# Anderson's bound from overlapping clusters, with boundary terms: one C–O π bond and three lone pairs of uracil with its C6–O7 bond stretched to 1.35 Å

Uracil (C₄H₄N₂O₂, SMILES O=c1cc[nH]c(=O)[nH]1, with its heavy atoms numbered from the left), with its C6–O7 bond stretched from 1.20 to 1.35 Å. It lies in the xy plane. We keep 8 electrons in 5 atom-centred combinations of RHF/6-31G orbitals, and freeze the other 50. They are 1 = s(O7), 2 = pz(N5), 3 = pz(C6), 4 = pz(O7), 5 = p(O7). Only the Coulomb integrals (pp|qq) and the larger exchange integrals (pq|pq) are kept, and the mean field of the others is included in h. Off-diagonal elements of h that are smaller than 40 millihartree are dropped.

H = Σ h_pq E_pq + ½ Σ (pq|rs) (E_pq E_rs − δ_qr E_ps), where E_pq = a†_p↑ a_q↑ + a†_p↓ a_q↓. It is defined by these rounded integrals, in units of 10 millihartree, with h_pq = h_qp and (pq|rs) = (qp|rs) = (rs|pq). Any others are zero.
h11 = −467, h22 = −239, h33 = −255, h44 = −420, h55 = −415, h23 = −14, h34 = −14
(11|11) = 85, (11|22) = 19, (11|33) = 30, (11|44) = 74, (11|55) = 71, (22|22) = 64, (22|33) = 31, (22|44) = 21, (22|55) = 21, (33|33) = 60, (33|44) = 33, (33|55) = 33, (44|44) = 78, (44|55) = 68, (55|55) = 73
(14|14) = 13, (15|15) = 12, (45|45) = 4

Proved bounds are rounded outwards, and the gaps between them come from the printed numbers. Means, estimates and other approximate numbers below are rounded one at a time, so a list of them can miss its exact total in the last digit, and one that shows as zero may just be small. The bounds and gains that are used to compare choices come from unrounded coefficients, so a proof with rounded ones can differ from them. Choices that are combined are tuned again together, so their gains do not simply add.

The aim is to bound the lowest energy E of 8 electrons from below. If H is a sum of terms H_c on small clusters, and each has the lowest level e_c, then every H_c − e_c is a sum of squares, and E ≥ Σ e_c. Let z1 = E_11 − 1 be the excess of electrons in orbital 1, S1 its spin, T12 = E_12 + E_21 a hop and P12 = (E_12² + E_21²)/2 a pair hop, and so on.

## A trial state

For an upper bound use a Gutzwiller state ψ. Start from the determinant with these molecular orbitals, given as unnormalized combinations of orbitals 1 to 5:
two electrons in each of (1, 0, 0, 0, 0), (0, 20, 4, −1, 0), (0, −1, 6, 20, 0) and (0, 0, 0, 0, 1)
Expand it in occupations of the original orbitals, and multiply each term by g_p for every doubly occupied p, with g = (0.7, 0.65, 0.9, 0.45, 0.7).
Summing exactly over its determinants gives ⟨z⟩ ≈ (1.00, 0.86, −0.38, 0.52, 1.00) and E ≤ −1773.50.

## Making H short-ranged

Choose a few clusters so that every hop and exchange integral lies in one, preferring those whose couplings are strong and share an orbital: A = {1, 3, 4}, B = {1, 4, 5}, C = {2, 3, 4} and D = {3, 4, 5}. We allow at most four clusters of three orbitals, and stop sooner if an extra one would add little in that respect.
In terms of the z, H has the constant −1409.5, the linear terms −243 z1 − 115 z2 − 98 z3 − 193.5 z4 − 193.5 z5, and the repulsion ½ Σ J_pq z_p z_q, with J_pq = (pp|qq) − ½ (pq|pq) for p ≠ q and J_pp = (pp|pp). An exchange integral also contributes (pq|pq)(P_pq − 2 S_p·S_q). The repulsion reaches beyond the clusters, so split it into a part that fits inside them and a long-ranged part W(z) that is a sum of squares when the charges add up to zero. The more is kept inside, the less is lost with W. Tuned numerically for clusters that share each term equally, and rounded, the part inside is
−19.3 z1² + 13.5 z2² + 10.5 z3² + 20 z4² − 7.1 z5² − 1.4 z1 z3 + 9.1 z1 z4 − 4.5 z1 z5 − 5.7 z2 z3 + 1.6 z2 z4 + 4.7 z3 z4 − 1.8 z3 z5 + 10.6 z4 z5
Exact elimination shows that the rest, W, is nonnegative for charges that add up to zero. So W(z − m) ≥ 0 for m = (1, 0.9, −0.4, 0.5, 1), which is near ⟨z⟩ and has the same sum as z. Dropping that square leaves W(z) − W(z − m), which has at most a constant and terms that are linear in z. Since Σ z = 3, we can also take a tuned chemical potential μ = 4.8 from every linear term and put it in the constant, which matters because the number of electrons in a cluster is not fixed. Then
H ≥ −1649.133 − 20.96 z1 − 51.48 z2 − 5.02 z3 − 59.36 z4 − 8.92 z5 − 19.3 z1² + 13.5 z2² + 10.5 z3² + 20 z4² − 7.1 z5² − 1.4 z1 z3 + 9.1 z1 z4 − 4.5 z1 z5 − 5.7 z2 z3 + 1.6 z2 z4 + 4.7 z3 z4 − 1.8 z3 z5 + 10.6 z4 z5 − 26 S1·S4 + 13 P14 − 24 S1·S5 + 12 P15 − 14 T23 − 14 T34 − 8 S4·S5 + 4 P45

## Equal shares

Divide each term about equally among the clusters that contain it:
HA = −10.5 z1 − 1.7 z3 − 14.8 z4 − 9.7 z1² + 3.5 z3² + 5 z4² − 1.4 z1 z3 + 4.5 z1 z4 − 13 S1·S4 + 6.5 P14 + 1.6 z3 z4 − 4.7 T34
HB = −10.46 z1 − 14.8 z4 − 4.5 z5 − 9.6 z1² + 5 z4² − 3.5 z5² + 4.6 z1 z4 − 13 S1·S4 + 6.5 P14 − 4.5 z1 z5 − 24 S1·S5 + 12 P15 + 5.3 z4 z5 − 4 S4·S5 + 2 P45
HC = −51.48 z2 − 1.7 z3 − 14.8 z4 + 13.5 z2² + 3.5 z3² + 5 z4² − 5.7 z2 z3 − 14 T23 + 1.6 z2 z4 + 1.6 z3 z4 − 4.7 T34
HD = −1.62 z3 − 14.96 z4 − 4.42 z5 + 3.5 z3² + 5 z4² − 3.6 z5² + 1.5 z3 z4 − 4.6 T34 − 1.8 z3 z5 + 5.3 z4 z5 − 4 S4·S5 + 2 P45

| cluster | lowest level, rounded down, with its three best numbers of electrons |
| --- | --- |
| A | −28.18 with 4 (singlet); −28.15 with 5 (doublet); −23.5 with 6 (singlet) |
| B | −32.43 with 4 (singlet); −32.56 with 5 (doublet); −32.46 with 6 (singlet) |
| C | −52.59 with 4 (singlet); −52.51 with 5 (doublet); −48.48 with 6 (singlet) |
| D | −15.51 with 2 (singlet); −15.69 with 3 (doublet); −15.49 with 5 (doublet) |

So E ≥ −1649.133 − 28.18 − 32.56 − 52.59 − 15.69 = −1778.153.

## Where the clusters disagree

The bound can be low because we dropped a square, or because the separate ground states of the clusters fail to fit together into one state of all the electrons. To fit, they must at least agree about the orbitals that they share. We compare seven types of operator on those orbitals: charges, squared charges, products of charges, hops, spin couplings, pair hops and hops times charges, by which we mean (z_p + z_q) T_pq. Here are the means in those ground states, for up to three operators of each type, on which they differ most.

| operator | in each cluster | in ψ |
| --- | --- | --- |
| z3 | −0.33 in A, −0.45 in C, 0.05 in D | −0.38 |
| z4 | 0.35 in A, 0.00 in B, 0.63 in C, 0.93 in D | 0.52 |
| z5 | 1.00 in B, −0.98 in D | 1.00 |
| z3² | 0.47 in A, 0.55 in C, 0.05 in D | 0.49 |
| z4² | 0.47 in A, 0.00 in B, 0.67 in C, 0.95 in D | 0.55 |
| z1 z4 | 0.33 in A, 0.00 in B | 0.52 |
| P14 | −0.04 in A, 0.00 in B | 0.00 |
| z3 z4 | −0.45 in A, −0.52 in C, 0.00 in D | −0.45 |
| T34 | 1.81 in A, 1.44 in C, 0.43 in D | 1.55 |
| S3·S4 | −0.40 in A, −0.23 in C, 0.00 in D | −0.31 |
| P34 | 0.31 in A, 0.19 in C, 0.00 in D | 0.17 |
| (z3 + z4) T34 | 0.00 in A, 0.13 in C, 0.42 in D | 0.12 |
| z4 z5 | 0.00 in B, −0.95 in D | 0.52 |
| P45 | 0.00 in B, −0.18 in D | 0.00 |

Adding x times an operator to one cluster and taking it from another leaves the sum unchanged. To first order it raises the bound by x times the difference of the means, so it should be added where its mean is larger. But that holds only until another level of a cluster becomes its lowest, which can be almost at once, as tuning μ tends to leave two levels nearly tied. So the means are only a guide. Even operators that aren't in H can be moved.

Here is the bound when some types of operator may be moved in the best way, with μ and the split of the repulsion tuned again each time (computed, not proved). With exactly equal shares it is about −1777.77, and all the types together would give about −1773.55. To find which of them matter, add them one at a time, best first. Stop at four, or once all the rest would gain less than 1 millihartree or 8% of the remaining gap to the upper bound. Besides rounding, two things can make a proof fall short of these bounds: its tuning favours small coefficients, and leaves W a safety margin.

Alone: charges, −1773.78; squared charges, −1775.69; products of charges, −1776.71; hops, −1777.34; spin couplings, −1776.71; pair hops, −1777.54; hops times charges, −1777.73. Take the charges.

Adding next: squared charges, −1773.55; products of charges, −1773.77; hops, −1773.78; spin couplings, −1773.77; pair hops, −1773.78; hops times charges, −1773.68. Take the squared charges.

## A second bound

Tuned again for that choice, and rounded, the part inside is
3.7 z1² + 25.8 z2² + 5.1 z3² + 23.4 z4² + 3.8 z5² − 7.8 z1 z3 + 38.4 z1 z4 − 0.7 z2 z4 − 7.4 z3 z4 − 6.8 z3 z5 + 35.1 z4 z5
Exact elimination shows that the new W is also nonnegative for charges that add up to zero. With the same m, and μ = −1.6,
H ≥ −1589.191 − 82.27 z1 − 63.79 z2 + 9.38 z3 − 112.93 z4 − 43.07 z5 + 3.7 z1² + 25.8 z2² + 5.1 z3² + 23.4 z4² + 3.8 z5² − 7.8 z1 z3 + 38.4 z1 z4 − 0.7 z2 z4 − 7.4 z3 z4 − 6.8 z3 z5 + 35.1 z4 z5 − 26 S1·S4 + 13 P14 − 24 S1·S5 + 12 P15 − 14 T23 − 14 T34 − 8 S4·S5 + 4 P45

Letting the charges and squared charges move, and rounding, gives
HA = −41.1 z1 + 7 z3 − 33.1 z4 + 1.9 z1² + 0.5 z3² + 8.7 z4² − 7.8 z1 z3 + 19.2 z1 z4 − 13 S1·S4 + 6.5 P14 − 2.5 z3 z4 − 4.7 T34
HB = −41.17 z1 − 37.2 z4 − 21.5 z5 + 1.8 z1² + 0.5 z4² + 1.9 z5² + 19.2 z1 z4 − 13 S1·S4 + 6.5 P14 − 24 S1·S5 + 12 P15 + 17.6 z4 z5 − 4 S4·S5 + 2 P45
HC = −63.79 z2 − 3.7 z3 − 11.4 z4 + 25.8 z2² + 4.1 z3² + 5.9 z4² − 14 T23 − 0.7 z2 z4 − 2.5 z3 z4 − 4.7 T34
HD = 6.08 z3 − 31.23 z4 − 21.57 z5 + 0.5 z3² + 8.3 z4² + 1.9 z5² − 2.4 z3 z4 − 4.6 T34 − 6.8 z3 z5 + 17.5 z4 z5 − 4 S4·S5 + 2 P45

| cluster | lowest level, rounded down, with its three best numbers of electrons |
| --- | --- |
| A | −47.24 with 4 (singlet); −47.26 with 5 (doublet); −47.2 with 6 (singlet) |
| B | −59.04 with 4 (singlet); −58.97 with 5 (doublet); −58.87 with 6 (singlet) |
| C | −50.52 with 4 (singlet); −50.48 with 5 (doublet); −46.29 with 6 (singlet) |
| D | −27.91 with 2 (singlet); −27.75 with 4 (singlet); −27.79 with 5 (doublet) |

So E ≥ −1589.191 − 47.26 − 59.04 − 50.52 − 27.91 = −1773.921.

The lower bound is at most 0.43 below the upper bound. Evaluating each nonnegative part in ψ shows where that slack lies.

| part | slack |
| --- | --- |
| the dropped square W(z − m) | 0.04 |
| cluster A, above its lowest level | 0.04 |
| cluster B, above its lowest level | 0.14 |
| cluster C, above its lowest level | 0.04 |
| cluster D, above its lowest level | 0.17 |

## Result

So, rounding outwards, −1773.93 ≤ E ≤ −1773.50 is proved for this Hamiltonian. The window is 0.43 wide (about 4.3 millihartree). Diagonalizing in floating point gives E ≈ −1773.55, which isn't part of the proof.

# The same method for one C–Cl σ bond and three lone pairs of dichlorocarbene with its C–Cl3 bond stretched to 1.90 Å

Dichlorocarbene (CCl₂, SMILES Cl[C]Cl, with its heavy atoms numbered from the left), with its C–Cl3 bond stretched from 1.67 to 1.90 Å. It lies in the xy plane. We keep 8 electrons in 5 atom-centred combinations of RHF/def2-SVP orbitals, and freeze the other 32. They are 1 = p(Cl1), 2 = p(Cl3), 3 = pz(Cl3), 4 = sp(C→Cl3), 5 = sp(Cl3→C). Only the Coulomb integrals (pp|qq) and the larger exchange integrals (pq|pq) are kept, and the mean field of the others is included in h. Off-diagonal elements of h that are smaller than 30 millihartree are dropped.

H = Σ h_pq E_pq + ½ Σ (pq|rs) (E_pq E_rs − δ_qr E_ps), where E_pq = a†_p↑ a_q↑ + a†_p↓ a_q↓. It is defined by these rounded integrals, in units of 10 millihartree, with h_pq = h_qp and (pq|rs) = (qp|rs) = (rs|pq). Any others are zero.
h11 = −222, h22 = −308, h33 = −307, h44 = −272, h55 = −334, h14 = −9, h45 = −26
(11|11) = 54, (11|22) = 18, (11|33) = 18, (11|44) = 28, (11|55) = 19, (22|22) = 53, (22|33) = 46, (22|44) = 30, (22|55) = 50, (33|33) = 51, (33|44) = 31, (33|55) = 49, (44|44) = 73, (44|55) = 39, (55|55) = 63
(23|23) = 3, (25|25) = 4, (35|35) = 4

The aim is to bound the lowest energy E of 8 electrons from below.

## A trial state

For an upper bound use a Gutzwiller state ψ. Start from the determinant with these molecular orbitals, given as unnormalized combinations of orbitals 1 to 5:
two electrons in each of (20, 0, 0, 2, −1), (0, 1, 0, 0, 0), (0, 0, 1, 0, 0) and (0, 0, 0, 13, 20)
Expand it in occupations of the original orbitals, and multiply each term by g_p for every doubly occupied p, with g = (0.7, 1, 1, 0.85, 0.7).
Summing exactly over its determinants gives ⟨z⟩ ≈ (0.96, 1.00, 1.00, −0.22, 0.26) and E ≤ −1397.92.

## Making H short-ranged

Choose a few clusters so that every hop and exchange integral lies in one, preferring those whose couplings are strong and share an orbital: A = {1, 4, 5}, B = {2, 3, 5}, C = {2, 4, 5} and D = {3, 4, 5}. We allow at most four clusters of three orbitals, and stop sooner if an extra one would add little in that respect.
In terms of the z, H has the constant −1120.5, the linear terms −112 z1 − 141 z2 − 141 z3 − 107.5 z4 − 149.5 z5, and the repulsion ½ Σ J_pq z_p z_q, with J_pq = (pp|qq) − ½ (pq|pq) for p ≠ q and J_pp = (pp|pp). An exchange integral also contributes (pq|pq)(P_pq − 2 S_p·S_q). The repulsion reaches beyond the clusters, so split it into a part that fits inside them and a long-ranged part W(z) that is a sum of squares when the charges add up to zero. Tuned numerically for clusters that share each term equally, and rounded, the part inside is
13.8 z1² − 7.5 z2² − 7 z3² + 11.6 z4² + 16.5 z5² − 4.8 z1 z4 + 3.3 z1 z5 − 1.8 z2 z3 − 5.4 z2 z4 + 13.6 z2 z5 − 5.2 z3 z4 + 13 z3 z5 + 1.8 z4 z5
Exact elimination shows that the rest, W, is nonnegative for charges that add up to zero. So W(z − m) ≥ 0 for m = (1, 1, 1, −0.2, 0.2), which is near ⟨z⟩ and has the same sum as z. Dropping that square leaves W(z) − W(z − m), which has at most a constant and terms that are linear in z. Since Σ z = 3, we can also take a tuned chemical potential μ = 2.9 from every linear term and put it in the constant, which matters because the number of electrons in a cluster is not fixed. Then
H ≥ −1269.848 − 55.92 z1 − 11.8 z2 − 15.04 z3 − 8.52 z4 − 69.74 z5 + 13.8 z1² − 7.5 z2² − 7 z3² + 11.6 z4² + 16.5 z5² − 4.8 z1 z4 + 3.3 z1 z5 − 1.8 z2 z3 − 5.4 z2 z4 + 13.6 z2 z5 − 5.2 z3 z4 + 13 z3 z5 + 1.8 z4 z5 − 9 T14 − 6 S2·S3 + 3 P23 − 8 S2·S5 + 4 P25 − 8 S3·S5 + 4 P35 − 26 T45

## Equal shares

Divide each term about equally among the clusters that contain it:
HA = −55.92 z1 − 2.8 z4 − 17.4 z5 + 13.8 z1² + 3.9 z4² + 4.1 z5² − 4.8 z1 z4 − 9 T14 + 3.3 z1 z5 + 0.6 z4 z5 − 8.7 T45
HB = −5.9 z2 − 7.5 z3 − 17.4 z5 − 3.8 z2² − 3.5 z3² + 4.1 z5² − 1.8 z2 z3 − 6 S2·S3 + 3 P23 + 6.8 z2 z5 − 4 S2·S5 + 2 P25 + 6.5 z3 z5 − 4 S3·S5 + 2 P35
HC = −5.9 z2 − 2.8 z4 − 17.4 z5 − 3.7 z2² + 3.9 z4² + 4.1 z5² − 5.4 z2 z4 + 6.8 z2 z5 − 4 S2·S5 + 2 P25 + 0.6 z4 z5 − 8.7 T45
HD = −7.54 z3 − 2.92 z4 − 17.54 z5 − 3.5 z3² + 3.8 z4² + 4.2 z5² − 5.2 z3 z4 + 6.5 z3 z5 − 4 S3·S5 + 2 P35 + 0.6 z4 z5 − 8.6 T45

| cluster | lowest level, rounded down, with its three best numbers of electrons |
| --- | --- |
| A | −59.44 with 4 (singlet); −59.4 with 5 (doublet); −55.22 with 6 (singlet) |
| B | −22.5 with 2 (singlet); −22.5 with 5 (doublet); −22.5 with 6 (singlet) |
| C | −23.76 with 2 (singlet); −23.85 with 4 (singlet); −23.77 with 5 (doublet) |
| D | −25.13 with 4 (singlet); −25.32 with 5 (doublet); −21.6 with 6 (singlet) |

So E ≥ −1269.848 − 59.44 − 22.5 − 23.85 − 25.32 = −1400.958.

## Where the clusters disagree

The bound can be low because we dropped a square, or because the separate ground states of the clusters fail to fit together into one state of all the electrons. The lowest levels are tied in B, so there we pick one of the ground states. Here are the means in those ground states, for up to three operators of each type, on which they differ most.

| operator | in each cluster | in ψ |
| --- | --- | --- |
| z4 | −0.28 in A, −0.08 in C, 0.43 in D | −0.22 |
| z5 | 0.34 in A, 0.00 in B, 0.09 in C, 0.57 in D | 0.26 |
| z4² | 0.47 in A, 0.41 in C, 0.43 in D | 0.42 |
| z5² | 0.49 in A, 0.00 in B, 0.41 in C, 0.57 in D | 0.43 |
| z2 z5 | 0.00 in B, 0.08 in C | 0.26 |
| P25 | 0.00 in B, −0.05 in C | 0.00 |
| z3 z5 | 0.00 in B, 0.57 in D | 0.26 |
| z4 z5 | −0.45 in A, −0.40 in C, 0.00 in D | −0.41 |
| T45 | 1.81 in A, 1.94 in C, 0.99 in D | 1.85 |
| S4·S5 | −0.37 in A, −0.45 in C, 0.00 in D | −0.42 |
| P45 | 0.34 in A, 0.39 in C, 0.00 in D | 0.33 |
| (z4 + z5) T45 | 0.05 in A, 0.00 in C, 0.99 in D | 0.04 |

Here is the bound when some types of operator may be moved in the best way, with μ and the split of the repulsion tuned again each time (computed, not proved). With exactly equal shares it is about −1400.74, and all the types together would give about −1398.05.

Alone: charges, −1398.14; squared charges, −1398.29; products of charges, −1400.40; hops, −1400.26; spin couplings, −1400.44; pair hops, −1400.55; hops times charges, −1400.54. Take the charges.

## A second bound

Tuned again for that choice, and rounded, the part inside is
24.9 z1² + 4.3 z2² + 3.1 z3² + 10.5 z4² + 0.5 z5² − 14 z1 z5 − 11.9 z2 z4 + z2 z5 − 10.9 z3 z4 − 17.8 z4 z5
Exact elimination shows that the new W is also nonnegative for charges that add up to zero. With the same m, and μ = −7.8,
H ≥ −1274.148 − 63 z1 − 25.28 z2 − 24.88 z3 + 13.06 z4 − 13.66 z5 + 24.9 z1² + 4.3 z2² + 3.1 z3² + 10.5 z4² + 0.5 z5² − 14 z1 z5 − 11.9 z2 z4 + z2 z5 − 10.9 z3 z4 − 17.8 z4 z5 − 9 T14 − 6 S2·S3 + 3 P23 − 8 S2·S5 + 4 P25 − 8 S3·S5 + 4 P35 − 26 T45

Letting the charges move, and rounding, gives
HA = −63 z1 − 4.3 z4 + 5 z5 + 24.9 z1² + 3.5 z4² + 0.1 z5² − 9 T14 − 14 z1 z5 − 5.9 z4 z5 − 8.7 T45
HB = −15 z2 − 14.5 z3 − 0.6 z5 + 2.1 z2² + 1.6 z3² + 0.1 z5² − 6 S2·S3 + 3 P23 + 0.5 z2 z5 − 4 S2·S5 + 2 P25 − 4 S3·S5 + 2 P35
HC = −10.28 z2 + 9.2 z4 − 9.3 z5 + 2.2 z2² + 3.5 z4² + 0.1 z5² − 11.9 z2 z4 + 0.5 z2 z5 − 4 S2·S5 + 2 P25 − 5.9 z4 z5 − 8.7 T45
HD = −10.38 z3 + 8.16 z4 − 8.76 z5 + 1.5 z3² + 3.5 z4² + 0.2 z5² − 10.9 z3 z4 − 4 S3·S5 + 2 P35 − 6 z4 z5 − 8.6 T45

| cluster | lowest level, rounded down, with its three best numbers of electrons |
| --- | --- |
| A | −53.8 with 4 (singlet); −53.68 with 5 (doublet); −53.7 with 6 (singlet) |
| B | −25.85 with 4 (singlet); −25.8 with 5 (doublet); −25.8 with 6 (singlet) |
| C | −21.98 with 4 (singlet); −21.95 with 5 (doublet); −21.88 with 6 (singlet) |
| D | −22.5 with 4 (singlet); −22.57 with 5 (doublet); −22.68 with 6 (singlet) |

So E ≥ −1274.148 − 53.8 − 25.85 − 21.98 − 22.68 = −1398.458.

The lower bound is at most 0.54 below the upper bound.

| part | slack |
| --- | --- |
| the dropped square W(z − m) | 0.07 |
| cluster A, above its lowest level | 0.09 |
| cluster B, above its lowest level | 0.07 |
| cluster C, above its lowest level | 0.06 |
| cluster D, above its lowest level | 0.25 |

## Result

So, rounding outwards, −1398.46 ≤ E ≤ −1397.92 is proved for this Hamiltonian. The window is 0.54 wide (about 5.4 millihartree). Diagonalizing in floating point gives E ≈ −1398.05, which isn't part of the proof.

# The same method for 8 electrons in 5 orbitals of nitric acid

Nitric acid (HNO₃, SMILES O[N+](=O)[O-], with its heavy atoms numbered from the left). It lies in the xy plane. Bond lengths in Å: N–O3 1.19; N–O4 1.17. We keep 8 electrons in 5 atom-centred combinations of RHF/6-31G* orbitals, and freeze the other 24. They are 1 = pz(N), 2 = pz(O4), 3 = pz(O3), 4 = p(O3), 5 = p(O4). Only the Coulomb integrals (pp|qq) and the larger exchange integrals (pq|pq) are kept, and the mean field of the others is included in h. Off-diagonal elements of h that are smaller than 40 millihartree are dropped.

H = Σ h_pq E_pq + ½ Σ (pq|rs) (E_pq E_rs − δ_qr E_ps), where E_pq = a†_p↑ a_q↑ + a†_p↓ a_q↓. It is defined by these rounded integrals, in units of 10 millihartree, with h_pq = h_qp and (pq|rs) = (qp|rs) = (rs|pq). Any others are zero.
h11 = −347, h22 = −363, h33 = −364, h44 = −367, h55 = −366, h12 = −18, h13 = −18, h45 = 4
(11|11) = 78, (11|22) = 40, (11|33) = 40, (11|44) = 40, (11|55) = 40, (22|22) = 80, (22|33) = 24, (22|44) = 25, (22|55) = 70, (33|33) = 80, (33|44) = 70, (33|55) = 25, (44|44) = 76, (44|55) = 26, (55|55) = 76
(25|25) = 4, (34|34) = 4

The aim is to bound the lowest energy E of 8 electrons from below.

## A trial state

For an upper bound use a Gutzwiller state ψ. Start from the determinant with these molecular orbitals, given as unnormalized combinations of orbitals 1 to 5:
two electrons in each of (2, 5, 0, 0, 0), (2, 0, 5, 0, 0), (0, 0, 0, 1, 0) and (0, 0, 0, 0, 1)
Expand it in occupations of the original orbitals, and multiply each term by g_p for every doubly occupied p, with g = (0.9, 0.5, 0.5, 1, 1).
Summing exactly over its determinants gives ⟨z⟩ ≈ (−0.04, 0.52, 0.52, 1.00, 1.00) and E ≤ −1723.46.

## Making H short-ranged

Choose a few clusters so that every hop and exchange integral lies in one, preferring those whose couplings are strong and share an orbital: A = {1, 2, 3}, B = {1, 2, 5}, C = {1, 3, 4} and D = {2, 4, 5}. We allow at most four clusters of three orbitals, and stop sooner if an extra one would add little in that respect.
In terms of the z, H has the constant −1411, the linear terms −148 z1 − 166 z2 − 167 z3 − 170 z4 − 169 z5, and the repulsion ½ Σ J_pq z_p z_q, with J_pq = (pp|qq) − ½ (pq|pq) for p ≠ q and J_pp = (pp|pp). An exchange integral also contributes (pq|pq)(P_pq − 2 S_p·S_q). The repulsion reaches beyond the clusters, so split it into a part that fits inside them and a long-ranged part W(z) that is a sum of squares when the charges add up to zero. Tuned numerically for clusters that share each term equally, and rounded, the part inside is
36.5 z1² + 33.4 z2² + 19.9 z3² + 3.6 z4² + 32.6 z1 z2 + 21.6 z1 z3 + 16 z1 z4 + 13.5 z1 z5 + 8.1 z2 z3 + 7.5 z2 z4 + 29.6 z2 z5 + 16.1 z3 z4 + 7.2 z4 z5
Exact elimination shows that the rest, W, is nonnegative for charges that add up to zero. So W(z − m) ≥ 0 for m = (0, 0.5, 0.5, 1, 1), which is near ⟨z⟩ and has the same sum as z. Dropping that square leaves W(z) − W(z − m), which has at most a constant and terms that are linear in z. Since Σ z = 3, we can also take a tuned chemical potential μ = 4.8 from every linear term and put it in the constant, which matters because the number of electrons in a cluster is not fixed. Then
H ≥ −1564.85 − 89.4 z1 − 100.35 z2 − 66.85 z3 − 52.5 z4 − 47.3 z5 + 36.5 z1² + 33.4 z2² + 19.9 z3² + 3.6 z4² + 32.6 z1 z2 + 21.6 z1 z3 + 16 z1 z4 + 13.5 z1 z5 + 8.1 z2 z3 + 7.5 z2 z4 + 29.6 z2 z5 + 16.1 z3 z4 + 7.2 z4 z5 − 18 T12 − 18 T13 − 8 S2·S5 + 4 P25 − 8 S3·S4 + 4 P34 + 4 T45

## Equal shares

Divide each term about equally among the clusters that contain it:
HA = −29.8 z1 − 33.5 z2 − 33.4 z3 + 12.2 z1² + 11.1 z2² + 9.9 z3² + 16.3 z1 z2 − 9 T12 + 10.8 z1 z3 − 9 T13 + 8.1 z2 z3
HB = −29.8 z1 − 33.5 z2 − 23.6 z5 + 12.2 z1² + 11.1 z2² + 16.3 z1 z2 − 9 T12 + 13.5 z1 z5 + 14.8 z2 z5 − 4 S2·S5 + 2 P25
HC = −29.8 z1 − 33.45 z3 − 26.3 z4 + 12.1 z1² + 10 z3² + 1.8 z4² + 10.8 z1 z3 − 9 T13 + 16 z1 z4 + 16.1 z3 z4 − 8 S3·S4 + 4 P34
HD = −33.35 z2 − 26.2 z4 − 23.7 z5 + 11.2 z2² + 1.8 z4² + 7.5 z2 z4 + 14.8 z2 z5 − 4 S2·S5 + 2 P25 + 7.2 z4 z5 + 4 T45

| cluster | lowest level, rounded down, with its three best numbers of electrons |
| --- | --- |
| A | −46.39 with 4 (singlet); −46.4 with 5 (doublet); −28.3 with 6 (singlet) |
| B | −20.17 with 3 (doublet); −38.61 with 4 (singlet); −38.62 with 5 (doublet) |
| C | −38.47 with 4 (singlet); −38.46 with 5 (doublet); −22.75 with 6 (singlet) |
| D | −39.55 with 4 (singlet); −40.9 with 5 (doublet); −40.75 with 6 (singlet) |

So E ≥ −1564.85 − 46.4 − 38.62 − 38.47 − 40.9 = −1729.24.

## Where the clusters disagree

The bound can be low because we dropped a square, or because the separate ground states of the clusters fail to fit together into one state of all the electrons. Here are the means in those ground states, for up to three operators of each type, on which they differ most.

| operator | in each cluster | in ψ |
| --- | --- | --- |
| z1 | 0.32 in A, 0.40 in B, 0.09 in C | −0.04 |
| z2 | 0.79 in A, 0.60 in B, 0.00 in D | 0.52 |
| z3 | 0.89 in A, 0.18 in C | 0.52 |
| z1² | 0.32 in A, 0.40 in B, 0.46 in C | 0.42 |
| z2² | 0.79 in A, 0.60 in B, 0.00 in D | 0.56 |
| z3² | 0.89 in A, 0.46 in C | 0.56 |
| z1 z2 | 0.11 in A, 0.00 in B | −0.23 |
| T12 | 0.76 in A, 0.98 in B | 1.36 |
| (z1 + z2) T12 | 0.76 in A, 0.98 in B | 0.42 |
| z1 z3 | 0.21 in A, −0.19 in C | −0.23 |
| T13 | 0.54 in A, 1.68 in C | 1.36 |
| S1·S3 | 0.00 in A, −0.41 in C | −0.22 |
| P13 | 0.00 in A, 0.32 in C | 0.13 |
| (z1 + z3) T13 | 0.54 in A, 0.00 in C | 0.42 |
| z2 z5 | 0.60 in B, 0.00 in D | 0.52 |

Here is the bound when some types of operator may be moved in the best way, with μ and the split of the repulsion tuned again each time (computed, not proved). With exactly equal shares it is about −1729.06, and all the types together would give about −1723.53.

Alone: charges, −1723.97; squared charges, −1726.03; products of charges, −1728.27; hops, −1728.77; spin couplings, −1728.94; pair hops, −1728.99; hops times charges, −1727.53. Take the charges.

Adding next: squared charges, −1723.53; products of charges, −1723.90; hops, −1723.97; spin couplings, −1723.90; pair hops, −1723.96; hops times charges, −1723.83. Take the squared charges.

## A second bound

Tuned again for that choice, and rounded, the part inside is
3.8 z1² + 26 z2² + 26.2 z3² + 26.7 z4² + 11.3 z5² − 9 z1 z2 − 8.9 z1 z3 − 6.2 z1 z4 − 6.3 z1 z5 − 3.7 z2 z3 + 42.7 z2 z5 + 43.2 z3 z4
Exact elimination shows that the new W is also nonnegative for charges that add up to zero. With the same m, and μ = −7.2,
H ≥ −1560.525 + 0.65 z1 − 80.65 z2 − 82.35 z3 − 89.3 z4 − 57.25 z5 + 3.8 z1² + 26 z2² + 26.2 z3² + 26.7 z4² + 11.3 z5² − 9 z1 z2 − 8.9 z1 z3 − 6.2 z1 z4 − 6.3 z1 z5 − 3.7 z2 z3 + 42.7 z2 z5 + 43.2 z3 z4 − 18 T12 − 18 T13 − 8 S2·S5 + 4 P25 − 8 S3·S4 + 4 P34 + 4 T45

Letting the charges and squared charges move, and rounding, gives
HA = −5.8 z1 − 18.2 z2 − 18.6 z3 + 2.7 z1² + 13.2 z2² + 13.1 z3² − 4.5 z1 z2 − 9 T12 − 4.5 z1 z3 − 9 T13 − 3.7 z2 z3
HB = 3.2 z1 − 41 z2 − 28.6 z5 + 0.5 z1² + 12.6 z2² + 5.6 z5² − 4.5 z1 z2 − 9 T12 − 6.3 z1 z5 + 21.4 z2 z5 − 4 S2·S5 + 2 P25
HC = 3.25 z1 − 63.75 z3 − 51.2 z4 + 0.6 z1² + 13.1 z3² + 13.3 z4² − 4.4 z1 z3 − 9 T13 − 6.2 z1 z4 + 43.2 z3 z4 − 8 S3·S4 + 4 P34
HD = −21.45 z2 − 38.1 z4 − 28.65 z5 + 0.2 z2² + 13.4 z4² + 5.7 z5² + 21.3 z2 z5 − 4 S2·S5 + 2 P25 + 4 T45

| cluster | lowest level, rounded down, with its three best numbers of electrons |
| --- | --- |
| A | −26.26 with 4 (singlet); −26.28 with 5 (doublet); −26.3 with 6 (singlet) |
| B | −37.07 with 4 (singlet); −37.07 with 5 (doublet); −37.1 with 6 (singlet) |
| C | −52.16 with 4 (singlet); −52.16 with 5 (doublet); −52.1 with 6 (singlet) |
| D | −47.6 with 4 (singlet); −47.65 with 5 (doublet); −47.6 with 6 (singlet) |

So E ≥ −1560.525 − 26.3 − 37.1 − 52.16 − 47.65 = −1723.735.

The lower bound is at most 0.28 below the upper bound.

| part | slack |
| --- | --- |
| the dropped square W(z − m) | 0.07 |
| cluster A, above its lowest level | 0.08 |
| cluster B, above its lowest level | 0.06 |
| cluster C, above its lowest level | 0.02 |
| cluster D, above its lowest level | 0.03 |
| rounding of the total and of the rows above | 0.02 |

## Result

So, rounding outwards, −1723.74 ≤ E ≤ −1723.46 is proved for this Hamiltonian. The window is 0.28 wide (about 2.8 millihartree). Diagonalizing in floating point gives E ≈ −1723.53, which isn't part of the proof.